The dipole polarizability of a Coulomb tail with a modified core, in three dimensions

One particle moves in the 3D continuum with H = −½∇² + V and V = −1/(2r) − (3/2)/(r + 2). The positive function ψ = (1 + r/2) exp(−r) solves Hψ = Eψ with E = −1/2, and so is the ground state. For W = r cos θ, bound α = 2⟨Wψ|(H − E)⁻¹|Wψ⟩/⟨ψ|ψ⟩ from both sides, using only averages in ψ. Bounds are rounded outwards. Widths are taken from the printed bounds; other table entries, intermediate steps and diagnostics use unrounded values.

As an exception, percentages come from the printed numbers.

The density ψ² has ⟨r⟩ = 51/26, ⟨r²⟩ = 129/26, ⟨r³⟩ = 795/52 and ⟨r⁴⟩ = 720/13. With u = rψ′/ψ, ⟨u²⟩ = 81/26, ⟨u²r⟩ = 525/52 and ⟨u²r²⟩ = 495/13, and by parts ⟨2urᵏ⟩ = −(k + 3)⟨rᵏ⟩. The angular factor Y = cos θ has mean square 1/3, and −r²∇²Y = 2Y.

For a trial response Fψ, the energy above E is ½⟨|∇F|²⟩, so Hylleraas's principle reads α ≥ ⟨4FW − |∇F|²⟩. With F = f(r)Y this is (1/3)⟨4fr − f′² − 2f²/r²⟩. The best multiple of r gives Kirkwood's α ≥ (1/3)×(129/13)²/3 = 1849/169 ≈ 10.94. Adding r² gives the matrix [3, 102/13; 102/13, 387/13] and source v = (129/13, 795/26), so f = 2r + r²/2 and α ≥ (1/3)×(1827/52) = 609/52 ≈ 11.711.

From above, take any flow J that carries the induced charge, −∇·(ψ²J) = 2ψ²W. Then ⟨4FW − |∇F|²⟩ = ⟨|J|² − |J − ∇F|²⟩, so α ≤ ⟨|J|²⟩ (Thomson's principle), with no need for a gap. For J = aY r̂ + br∇Y, any a(r) fixes 2b = 2r² + ra′ + (2 + 2u)a, and α ≤ (1/3)⟨a² + 2b²⟩. A purely angular flow gives α ≤ (2/3)⟨r⁴⟩ = 480/13 ≈ 36.93. For a = c, the bound is (1/6)[2880/13 − 2×(387/13)c + Bc²], with B = 4×(81/26) − 6 = 84/13. At c = 129/28 it is α ≤ 10239/728 ≈ 14.07. Two terms have B = [84/13, 219/13; 219/13, 1509/26] and the source 3v, so a = 2 + r and α ≤ 609/52 ≈ 11.712.

With n terms on each side (powers 1, 2, 3, 4, … in f, and one lower in a):
n | ms | α ≥ | α ≤ | width/α
1 | 1 | 10.9 | 14.1 | 27%
2 | 2 | 609/52 | 609/52 | 0

The bounds meet, so J = ∇F and α is exact. Kirkwood's value, 1849/169, is 6.6% too low. Read backwards with the last row, Unsöld's α ≤ 2⟨W²⟩/Δ limits the gap Δ from E to this channel's spectrum to at most 0.2825. The continuum is 1/2 above E, so the channel holds a bound state.